Ground-state energy of soft matter in 6 dimensions with the contact repulsion max(0, 1 − r/1.5)³

Identical classical particles lie in 6 dimensions at mean density 1, with the pair energy v(r) = max(0, 1 − r/1.5)³. They may coincide. Bound e₀, the infimum of the energy per particle e over all periodic configurations, with any cell and any number of particles in it.

Bounds are rounded outwards (lower ones down, upper ones up). Unless stated otherwise, gaps come from the printed bounds, and shares of the gap are rounded so that they add up.

Poisson summation gives, for any smooth and rapidly falling radial h,
e = [ĥ(0) − h(0)]/2 + ½ Σ n (v − h)(r) + ½ Σ m ĥ(k),
where n is the mean number of partners at distance r, m ≥ 0 is the Bragg intensity at |k| > 0 (1 for each reciprocal vector of a lattice), and transforms use exp(−2πik·x). The first term is Cohn and Kumar's bound if h ≤ v and ĥ ≥ 0. Numerically v̂(0) = 0.7008, and v̂ stays above −10⁻⁵ up to k = 4.

The best trial crystal from a wider scan, and four of its rivals, with each pair on a site costing v(0) = 1. Both v and e use the unrounded r, and e covers all shells, with the tail bounded.
crystal | per site | first three r (n) on other sites | v(r) | e, at most
E₆ | 1 | 1.29 (72), 1.825 (270), 2.235 (720) | 0.00272, 0, 0 | 0.0981
E₆* | 1 | 1.265 (54), 1.55 (72), 2.001 (432) | 0.00383, 0, 0 | 0.1033
D₆⁺ | 1 | 1.225 (32), 1.414 (60), 1.871 (192) | 0.00618, 0.000187, 0 | 0.1045
E₆ | 2 | 1.449 (144), 2.049 (540), 2.509 (1440) | 4.04×10⁻⁵, 0, 0 | 0.503
E₆* | 2 | 1.42 (108), 1.74 (144), 2.246 (864) | 0.000150, 0, 0 | 0.509

A certificate of degree 3. With x = πr² and y = πk², the transform takes x, x², x³ times e⁻ˣ to 3 − y, 12 − 8y + y², 60 − 60y + 15y² − y³ times e⁻ʸ. So
h = (0.379 + 0.0348x + 0.0544x² − 0.011x³) e⁻ˣ has
ĥ = (0.4762 + 0.19y − 0.1106y² + 0.011y³) e⁻ʸ.
Interval arithmetic proves h ≤ v and ĥ ≥ 0. It's nearly tight at r = 1.35 (v = 0.001000, h = 0.0009685) and k = 1.35 (ĥ = 9.8×10⁻⁶). With ĥ(0) = 0.47620 it gives e₀ ≥ 0.048.

Higher degrees, verified in the same way, with the best of five widths. Gaps are relative to the upper bound. The shells (uncertified) are the first with a weight over 0.001 in the relaxed optimum, the cheapest n, m ≥ 0 that obey Poisson's formula to that degree. No configuration need have them.
degree | x/πr² | r (n) | k (m) | lower bound | gap | seconds (for that width)
3 | 1 | 1.355 (112) | 1.355 (112) | 0.0509 | 48% | 0.05
7 | 1 | 1.321 (89), 2.001 (670) | 1.321 (89), 2 (670) | 0.0756 | 23% | 0.06
15 | 1 | 1.315 (85.5), 1.946 (479), 2.419 (1091) | 1.316 (85.5), 1.946 (479) | 0.0796 | 19% | 0.08
27 | 1 | 1.315 (85.3), 1.942 (467), 2.391 (928) | 1.315 (85.3), 1.942 (467) | 0.0798 | 19% | 0.1
41 | 2 | 1.315 (85.3), 1.942 (467), 2.39 (925) | 1.315 (85.3), 1.942 (467) | 0.0798 | 19% | 0.3
So 0.0798 ≤ e₀ ≤ 0.0981.

The gap, from unrounded values, shell by shell in the best trial state:
shell | n or m | share of gap
r = 1.29 | 72 | 3.5%
r = 1.825 | 270 | 18.0%
r = 2.235 | 720 | 3.5%
k = 1.265 | 54 | 16.7%
k = 1.55 | 72 | 53.2%
k = 2.001 | 432 | 1.8%
Farther shells supply 3.3%.

The last h also proves e₀ ≥ 0.284ρ − 0.2042 at every density ρ.